A one-dimensional cluster A₂B₂ with contact forces

The real line holds two bosons A of mass 9 and two bosons B of mass 1. H = Σpᵢ²/2mᵢ + Σgᵢⱼδ(xᵢ − xⱼ) over six pairs (ħ = 1), where g(AA) = −1, g(AB) = −1 and g(BB) = −1. Is A₂B₂ stable, and where is the bottom E of its spectrum?

Decimal bounds, including those on the margin of stability, are rounded outwards (lower ones down, upper ones up). Percentages come from the printed bounds.

A pair of reduced mass μ has the cusp exp(−κ|x|), with κ = −μg: κ(AA) = 1 × 9/2 = 9/2, κ(AB) = 1 × 9/10 = 9/10 and κ(BB) = 1 × 1/2 = 1/2. So A₂ is bound at −½ × 9/2 × 1 = −9/4, AB is bound at −½ × 9/10 × 1 = −9/20 and B₂ is bound at −½ × 1/2 × 1 = −1/4.

Hall–Post: the internal kinetic energy is the sum of the pairs' relative ones with weights (mᵢ + mⱼ)/20, and each weight divides that pair's energy. That gives E ≥ −(9/4)/(9/10) − 4 × (9/20)/(1/2) − (1/4)/(1/10) = −43/5 = −8.6000.

Barta: E is at least the least Hψ/ψ of any positive ψ. The product ψ of the six cusps cancels every δ, and decays in each gap at the rate a = Σκ of the pairs spanning it. With vᵢ = −∂ᵢ ln ψ/mᵢ, the four orderings up to reflection have
ordering | a | v | Hψ/ψ = −Σ½mv² | probability
AABB | 63/10, 18/5, 23/10 | −7/10, 3/10, 13/10, 23/10 | −441/200 − 81/200 − 169/200 − 529/200 = −61/10 | 0.4253
ABAB | 63/10, 34/5, 23/10 | −7/10, −1/2, 1/2, 23/10 | −441/200 − 1/8 − 9/8 − 529/200 = −61/10 | 0.2252
ABBA | 63/10, 34/5, 63/10 | −7/10, −1/2, 1/2, 7/10 | −441/200 − 1/8 − 1/8 − 441/200 = −233/50 | 0.0411
BAAB | 23/10, 34/5, 23/10 | −23/10, −1/2, 1/2, 23/10 | −529/200 − 9/8 − 9/8 − 529/200 = −377/50 | 0.3084
The least value, in BAAB, proves E ≥ −377/50 = −7.5400. The probabilities go as 1/Πa, halved for ABBA and BAAB with no separate mirror image, and averaging with their unrounded values gives E ≤ −46367/7150 ≤ −6.4848.

The v need not be a gradient. Squaring ∂ᵢ + mᵢvᵢ proves E ≥ −max Σ½mv² whenever the separation speeds of two neighbours, before and after their exchange, add up to at least −2g: 2 for AA, 2 for AB and 2 for BB. The optimum rounds to this, with v reversed and negated in mirror images.
ordering | v | Σ½mv²
AABB | −0.71, 0.29, 1.4, 2.4 | 6.5069
ABAB | −0.76, −0.33, 0.56, 2.23 | 6.5513
ABBA | −0.83, −0.5, 0.5, 0.83 | 6.4501
BAAB | −2.07, −0.5, 0.5, 2.07 | 6.5349
In AABB, for instance, AA has 2 × 1 = 2, AB has 1.11 + 0.89 = 2 with ABAB and BB has 2 × 1 = 2. Hence E ≥ −6.5513.

For an upper bound, let the rate in a gap depend freely on the two groups that it separates: a = 6.5 for A–AB₂, 2.2 for B–A₂B, 3.6 for A₂–B₂ and 6.9 for AB–AB.
ordering | probability, rounded to sum to 1 | v | Σ½mv² | contacts Σga
AABB | 0.4200 | −13/18, 29/90, 1.4, 2.2 | 6.214 | −6.5 − 3.6 − 2.2 = −12.3
ABAB | 0.2192 | −13/18, −0.4, 47/90, 2.2 | 6.074 | −6.5 − 6.9 − 2.2 = −15.6
ABBA | 0.0371 | −13/18, −0.4, 0.4, 13/18 | 4.854 | −6.5 − 6.9 − 6.5 = −19.9
BAAB | 0.3237 | −2.2, −47/90, 47/90, 2.2 | 7.294 | −2.2 − 6.9 − 2.2 = −11.3
The unrounded entries give E ≤ −6.4983, and sums of 3, 8 and 24 such functions, with identical particles told apart and then symmetrized, give −6.5017, −6.5075 and −6.5086 (1.2 s).

Against E ≤ −6.5086, relative gaps are 32% for Hall–Post, 16% for Barta and 0.24% for the unrounded v, whose bound is −6.5244 (10 ms). Uncertified, the optimum's multipliers (and the trial state) give probability 0.403 (0.409) to AABB, 0.353 (0.337) to BAAB and 0.213 (0.218) to ABAB, the trial state's three likeliest orderings, while ⟨δ⟩ is 4.90 (4.92) for AA, 1.73 (1.72) for AB and 1.22 (1.20) for BB.

The same bound on the fragments gives thresholds of at least −3.8623 for B + A₂B, −5/2 for A₂ + B₂, at least −1.5439 for A + AB₂ and −9/10 for AB + AB. So A₂B₂ is stable, by at least 2.6463, or about 41% of |E|.